Pairing of 14 active spin-½ atoms in shells of a circular trap: quasi-spin bounds

Above two frozen levels, the model keeps six levels at ε = 0, 1, 2, 3, 4, 5 (in model units), with room for 3, 4, 5, 6, 7, 8 time-reversed pairs. Of the 14 spin-½ atoms, two in level 2 stay unpaired (seniority 2), and their fixed energy 2 is left out. With p_j pairs in level j, and S₊ = Σ S_j₊ creating a pair in any state,
H = 2 p₂ + 4 p₃ + 6 p₄ + 8 p₅ + 10 p₆ − G S₊S₋, G = 0.15.
Bound the lowest energy E in this sector.

Bounds are rounded outwards (lower ones down, upper ones up), and the terms that go into them to the safe side. Gaps come from the printed numbers, unless stated otherwise.

Blocking leaves Ω = 3, 2, 5, 6, 7, 8 places for 6 pairs. The levels are quasi-spins 3/2, 1, 5/2, 3, 7/2, 4, with S_j₊S_j₋ = p_j(Ω_j − p_j + 1). The Fermi sea p = (3, 2, 1, 0, 0, 0) gives E ≤ 8 − 0.15·(3·1 + 2·1 + 1·5) = 6.5. The total quasi-spin is ≤ 31/2, so its Casimir gives S₊S₋ ≤ 6·26 = 156 and E ≥ 8 − 0.15·156 = −15.4. The state φ that attains 156 fills each level to 6/31, and has energy (6/31)·196 − 23.4 ≤ 14.54.

Schur complement. The state φ draws 6 of 31 places without replacement, so its energy variance is (6·25/30)·[1552/31 − (196/31)²] ≤ 50.448. Orthogonal to φ the quasi-spin is ≤ 29/2, so S₊S₋ ≤ 5·25 and H ≥ 8 − 0.15·125 = −10.75. With φ's energy rounded down, the lower root of (14.535 − E)(−10.75 − E) = 50.448 gives E ≥ −12.61.

Two-level pieces. Write H as a sum of five pieces, each with one step of the spectrum and a share of G, so that E is at least the sum of their minima. With q pairs above level k, a piece is tridiagonal in q, for two quasi-spins that Perron–Frobenius makes maximal.
k | piece | quasi-spins | q | lowest ≥
1 | 2 q − 0.0255 S₊S₋ | 3/2, 14 | 3 to 6 | 3.799
2 | 2 q − 0.051 S₊S₋ | 5/2, 13 | 1 to 6 | −0.537
3 | 2 q − 0.048 S₊S₋ | 5, 21/2 | 0 to 6 | −2.694
4 | 2 q − 0.024 S₊S₋ | 8, 15/2 | 0 to 6 | −1.895
5 | 2 q − 0.0015 S₊S₋ | 23/2, 4 | 0 to 6 | −0.163
Piece 1 has diagonal (3.9345, 5.348, 6.8635, 8.481) and off-diagonal −0.0255·(√300, √480, √414). Shifted by −3.799, its pivots are 0.136, 0.109, 0.210, 3.4 > 0.
Piece 2 has diagonal (0.419, 1.042, 1.869, 2.9, 4.135, 5.574) and off-diagonal −0.051·(√250, 24, √828, √880, √630). Shifted by 0.537, its pivots are 0.956, 0.899, 0.739, 0.523, 0.299, 0.64 > 0.
Piece 3 has diagonal (−1.44, −0.448, 0.736, 2.112, 3.68, 5.44, 7.392) and off-diagonal −0.048·(√630, √1200, √1596, √1728, √1530, √960). Shifted by 2.694, its pivots are 1.25, 1.09, 0.890, 0.674, 0.468, 0.608, 6.5 > 0.
Summing all five, E ≥ −1.49.

Cauchy–Schwarz. With weights w = 0.18, 0.14, 0.23, 0.17, 0.15, 0.13 of sum 1, S₊S₋ ≤ Σ S_j₊S_j₋/w_j, so H ≥ Σ f_j(p_j) with convex f_j:
f₁ = −(0.15/0.18) p(4 − p), increments −2.50, −0.83, 0.83
f₂ = 2 p − (0.15/0.14) p(3 − p), increments −0.14, 2.00
f₃ = 4 p − (0.15/0.23) p(6 − p), increments 0.74, 2.04, 3.35, 4.65, 5.96
f₄ = 6 p − (0.15/0.17) p(7 − p), increments 0.71, 2.47, 4.24, 6.00, 7.76, 9.53
f₅ = 8 p − (0.15/0.15) p(8 − p), increments 1.00, 3.00, 5.00, 7.00, 9.00, 11.00, 13.00
f₆ = 10 p − (0.15/0.13) p(9 − p), increments 0.77, 3.08, 5.38, 7.69, 10.00, 12.31, 14.62, 16.92
The 6 smallest increments end at 0.77 (next: 0.83) and give p = (2, 1, 1, 1, 0, 1), so E ≥ −3.334 − 0.143 + 0.739 + 0.705 + 0 + 0.769 ≥ −1.27.

Barta. No off-diagonal element of H is positive, so E is at least the least local energy Hψ/ψ of any ψ > 0. With the amplitude Π x_j^p_j on each placement of the 6 pairs, Hψ/ψ = Σ 2ε_j p_j − G[6 + (Σ p_j/x_j)(Σ (Ω_j − p_j) x_j)]. For x = 1, 0.788, 0.347, 0.226, 0.174, 0.141, the five lowest of the 384 fillings p and the highest are
(0, 0, 0, 0, 0, 6): 60 − 0.15·(6 + 42.554·9.167) ≥ 0.58
(0, 0, 0, 6, 0, 0): 36 − 0.15·(6 + 26.549·8.657) ≥ 0.62
(0, 0, 0, 0, 1, 5): 58 − 0.15·(6 + 41.2082·9.134) ≥ 0.64
(3, 0, 3, 0, 0, 0): 12 − 0.15·(6 + 11.646·5.972) ≥ 0.66
(3, 2, 1, 0, 0, 0): 8 − 0.15·(6 + 8.42·5.09) ≥ 0.67
(1, 2, 0, 0, 0, 3): 34 − 0.15·(6 + 24.815·7.014) ≥ 6.99
So E ≥ 0.58.

The projected BCS state (S₁₊ + 0.55 S₂₊ + 0.26 S₃₊ + 0.15 S₄₊ + 0.11 S₅₊ + 0.082 S₆₊)⁶|blocked⟩/6! has a squared norm of about 0.321, the t⁶ coefficient of (1 + t)³ (1 + 0.3025 t)² (1 + 0.0676 t)⁵ (1 + 0.0225 t)⁶ (1 + 0.0121 t)⁷ (1 + 0.006724 t)⁸. It has ⟨p⟩ ≈ 2.54, 1.22, 1.16, 0.524, 0.338, 0.218 and, from unrounded values, Σ 2ε_j⟨p_j⟩ ≤ 15.1071 and ⟨S₊S₋⟩ ≥ 83.5548, so E ≤ 15.1071 − 0.15·83.5548 ≤ 2.574. Barta's least and greatest local energies Hψ/ψ for a converged ψ > 0 (384 components, 30 ms) give 2.531 ≤ E ≤ 2.532, with ⟨p⟩ ≈ 2.54, 1.23, 1.17, 0.539, 0.316, 0.213. That upper bound is a gain of 3.968 on the sea, of which this projected state misses 1.1%.

The column G = 0.15 gives the gap from each lower bound above to 2.532, as a share of that gain. The other two use their own gains, and retuned, unrounded bounds.
method | G = 0.0375 | G = 0.15 | G = 0.6 | time
Casimir | 4999% | 452% | 45% | <1 ms
Schur | 5460% | 382% | 20% | <1 ms
two-level pieces | 783% | 101% | 3.3% | 0.1 s
Cauchy–Schwarz | 801% | 96% | 29% | 80 ms
Barta | 311% | 49% | 1.0% | 60 ms